Three bosons in a quartic double well, in one dimension

Three bosons (ħ = m = 1) move in the continuum on the whole line, in the potential v(x) = 0.25x⁴ − 0.5x² + 0.1x. They have the Rydberg-dressed repulsion w(r) = 2/[1 + (r/2)⁶]. E is the lowest level, and E′ the second level.

Bounds, including those on v and orbital energies, are rounded outwards (lower ones down, upper ones up); a tiny safety margin can shift even round values. Tabulated gaps come from the printed numbers.

Cutting the line at ±4 with Neumann conditions can only lower E, and v ≥ 55.599 outside. With one, two or three particles out there, their repulsion dropped and the rest bounded as below, the energy is at least 1.884 + 55.599 = 57.483, 0.138 + 2 × 55.599 = 111.336 or 3 × 55.599 = 166.797. So a lower bound for |x| < 4 holds on the whole line, up to 57.483.

Inside the cuts, orbitals 1 to 5 have energies of at least 0.138, 0.875, 2.127, 3.590, 5.244. Dropping w gives E ≥ 3 × 0.138 = 0.414.

A preliminary trial state gives E ≤ 5.09. Bazley's inequality w ≥ P[P(w + c)⁻¹P]⁻¹P − c holds for any projection P and shift c > 0. If P keeps the orbital products with energy under the cutoff 5.09 + 3c, all others stay at or above 5.09, and a finite matrix gives the bound. Projected singly, the pairs in the orbitals (1,1,1), even or odd under exchange, would trade means for harmonic means:
pair | number | ⟨w⟩ | 1/⟨1/(w + 0.5)⟩ − 0.5
(1,1) even | 3 | 1.791 | 1.641
First order is about 0.414 + 3 × 1.791 ≈ 5.787. The cutoff 6.59 keeps 16 states and gives 5.054. The best trial state's main configurations in the first eight orbitals have these uncertified weights.
orbitals | energy | in that matrix's lowest state | in the best trial state
(1,1,1) | 3 × 0.138 = 0.414 | 0.5636 | 0.5700
(1,1,3) | 2 × 0.138 + 2.127 = 2.403 | 0.2080 | 0.2034
(1,2,2) | 0.138 + 2 × 0.875 = 1.888 | 0.1673 | 0.1649
(1,3,3) | 0.138 + 2 × 2.127 = 4.392 | 0.0201 | 0.0199
(1,2,4) | 0.138 + 0.875 + 3.590 = 4.603 | 0.0193 | 0.0197
(1,1,2) | 2 × 0.138 + 0.875 = 1.151 | 0.0159 | 0.0155
(1,1,5) | 2 × 0.138 + 5.244 = 5.520 | 0.0043 | 0.0043
all others | – | 0.0015 | 0.0023

Rayleigh–Ritz with walls at ±4 gives upper bounds, and gaps are relative to w's effect, 4.67.
c | cutoff | Neumann states | lower | upper | gap | time
0.5 | 6.59 | 16 | 5.054 | 5.091 | 0.79% | 80 ms
2 | 11.09 | 39 | 5.0837 | 5.0861 | 0.051% | 0.099 s
5 | 20.09 | 114 | 5.085413 | 5.085491 | 0.0017% | 0.12 s
10 | 35.09 | 336 | 5.0854650 | 5.0854722 | 0.00015% | 0.23 s
At the fixed cutoff 20.09, c = 0.25 gives 5.084986, c = 2.5 gives 5.085358, c = 5 gives 5.085413 and c = 5.5 gives only the omitted states' 20.09 − 3 × 5.5 = 3.59. Altogether 5.0854650 ≤ E ≤ 5.0854722. Even without w, the enclosures of the orbital energies would leave a gap of 3.2×10⁻⁶.

The same method encloses the other states.
state | bound without w (inside the cuts) | main orbitals and weight | lower | upper | minus E
second level | 1.151 | (2,2,2), 57% | 5.8460585 | 5.8460652 | [0.7605863, 0.7606002]
third level | 1.888 | (1,1,1), 37% | 6.6142130 | 6.6142198 | [1.5287408, 1.5287548]

Other repulsions give:
w | E | E′ − E
0.2/[1 + (r/2)⁶] | [0.94746, 0.94747] | [0.75964, 0.75967]
0.5/[1 + (r/2)⁶] | [1.72775, 1.72776] | [0.79943, 0.79945]
1/[1 + (r/2)⁶] | [2.95930, 2.95932] | [0.86998, 0.87001]
3/[1 + (r/2)⁶] | [6.84171, 6.84173] | [0.55870, 0.55873]